Local-energy lower bounds in the ³Pᵉ sector of charges −1, −1, +5/4 with masses 1, 1, 3

Particles 1, 2 and 3 have charges −1, −1, +5/4 and masses 1, 1, 3, and move in continuous space. The first two are identical, with spin ½. With ħ = 1,
H = p₁²/2 + p₂²/2 + p₃²/6 − 1.25/r₁ − 1.25/r₂ + 1/r₁₂,
where r₁ and r₂ are measured from particle 3 and p₃ = −p₁ − p₂.
The ³Pᵉ sector has L = 1, even parity and antisymmetry in the positions of 1 and 2. It has no s orbitals, so its continuum starts at E∞ = −0.14648437…, the 2p energy of the pair (1, 3), whose reduced mass is 0.75. Bound the bottom E₁ of its spectrum from below without knowing any higher level, with gaps relative to the binding energy B = E∞ − E₁.

Bounds and the final range are rounded outwards (lower ends down, upper ends up). Gaps come from the printed numbers.

Barta's inequality. Every function of the sector with L_z = 1 is A times a function of r₁, r₂, r₁₂, with wⱼ = xⱼ + iyⱼ and A = w₁z₂ − z₁w₂. Take φ = N exp(−S) with N = A, which needn't be normalizable. Writing ψ = φf gives ⟨H⟩ = ∫ |φ|² Σᵢ|∇ᵢf|²/(2mᵢ) + ⟨Hφ/φ⟩, so E₁ is at least the infimum of the local energy Hφ/φ = V + Σᵢ(ΔᵢS − |∇ᵢS|² + 2∇ᵢS·∇ᵢN/N)/(2mᵢ), as the kinetic energy annihilates N. The poles of the potential V cancel if S's slope in each distance is exactly that pair's reduced mass times its attraction, divided by 1 plus the order of N's zero where that pair meets, here 0.75 × 1.25/2 and −0.5 × 1/2. That gives S₀ ≈ 0.46875r₁ + 0.46875r₂ − 0.25r₁₂ and, with θᵢ the angle at particle i,
Hφ/φ ≈ −0.3555 + 0.1172 cos θ₁ + 0.1172 cos θ₂ − 0.0732 cos θ₃.
This is least on a straight line, since a stationary triangle would need all three cosines' coefficients to share a strict sign. With particle 1, 2 or 3 in the middle it is −0.4287, −0.4287 or −0.0479, so E₁ ≥ −0.429. Dropping the repulsion and p₃² gives −0.3907, which is better. From above, 154 Hylleraas terms give E₁ ≤ −0.165993, which sets the scale B ≈ 0.01951.

Cubic corrections. Take S = S₀ + P/(ℓ² + r₁² + r₂²) with ℓ = 9, where the cubic P leaves those slopes unchanged wherever two particles meet. Hφ/φ is concave in P, so the best P solves a convex problem. Its terms were dropped one at a time, always the one least missed on a sample of triangles. The table admits them in the reverse order, and gives the best bound so far:
term added | E₁ ≥ | gap/B
r₁₂² | −0.429 | 13
(r₁ + r₂)(r₁r₂ − r₁₂²) | −0.336 | 8.7
(r₁³ + r₂³) | −0.273 | 5.5
r₁₂³ | −0.27 | 5.3
[r₁r₂(r₁ + r₂ − r₁₂) + r₁₂(r₁² + r₂²)/2] | −0.2271 | 3.1
(r₁² + r₂²) | −0.2113 | 2.3
With all the terms, ℓ = 2 gives −0.2308, ℓ = 4 gives −0.2215, ℓ = 20 gives −0.242 and ℓ = 50 gives −0.322.

Certificates. Clearing denominators turns Hφ/φ − E into a polynomial of degree 11, and its Bernstein coefficients are checked to be nonnegative on boxes of size and shape that cover all triangles, however large. With P's coefficients rounded, which can cost a little,
P = 1.6r₁₂² − 0.13(r₁ + r₂)(r₁r₂ − r₁₂²) proves E₁ ≥ −0.339;
P = 1.7r₁₂² − 0.17(r₁³ + r₂³) − 0.059(r₁ + r₂)(r₁r₂ − r₁₂²) proves E₁ ≥ −0.276;
P = 1.62(r₁² + r₂²) + 1.01r₁₂² − 0.365(r₁³ + r₂³) − 0.161r₁₂³ − 0.264(r₁ + r₂)(r₁r₂ − r₁₂²) + 0.289[r₁r₂(r₁ + r₂ − r₁₂) + r₁₂(r₁² + r₂²)/2] proves E₁ ≥ −0.2116. On a few triangles, the local energy of S₀ compares as follows with that for the last P, whose three parts use the unrounded slopes:
r₁, r₂, r₁₂ | Hφ/φ for S₀ | S's three slopes | V | terms linear in S | quadratic term | Hφ/φ
3, 6, 3 | −0.429 | 0.473, 0.345, −0.113 | −0.292 | 0.416 | −0.310 | −0.186
3, 6, 6 | −0.242 | 0.485, 0.373, −0.0552 | −0.458 | 0.529 | −0.243 | −0.172
3, 6, 9 | −0.048 | 0.530, 0.432, −0.0665 | −0.514 | 0.609 | −0.176 | −0.081
6, 9, 12 | −0.154 | 0.434, 0.285, 0.00772 | −0.264 | 0.232 | −0.174 | −0.206
6, 30, 30 | −0.236 | 0.517, 0.0806, 0.0247 | −0.217 | 0.235 | −0.187 | −0.169
12, 15, 3 | −0.429 | 0.364, 0.227, −0.148 | 0.146 | −0.068 | −0.192 | −0.114

What holds the cubic bound down at ℓ = 9. The dual optimum (uncertified) is a distribution over the triangles where Hφ/φ is least, here with r₁ ≤ r₂. Each row merges nearby triangles and shows the heaviest:
weight | r₁, r₂, r₁₂
65% | 7.2, 7.3, 11.8
14% | 3.04, 3.04, ≈ 0 (flat)
10% | infinitely large, as ≈ 0 : 1.00 : 1.00 (flat)
6% | infinitely large, as 1.00 : 1.00 : ≈ 0 (flat)
5% | ≈ 0, 6.45, 6.45 (flat)
< 1% | all others

Higher degrees. Take S = S₀ + P/(ℓ² + r₁² + r₂²)ⁿ, with P of degree 2n + 1 and ℓ from a coarse scan:
n | coefficients | ℓ | E₁ ≥ | gap/B | seconds
1 | 6 | 9 | −0.2113 | 2.3 | 0.4
2 | 23 | 9 | −0.17306 | 0.36 | 2
3 | 55 | 9 | −0.16706 | 0.055 | 10
4 | 106 | 9 | −0.166144 | 0.0077 | 30
So −0.166144 ≤ E₁ ≤ −0.165993. The binding energy lies between 0.019508 and 0.019660.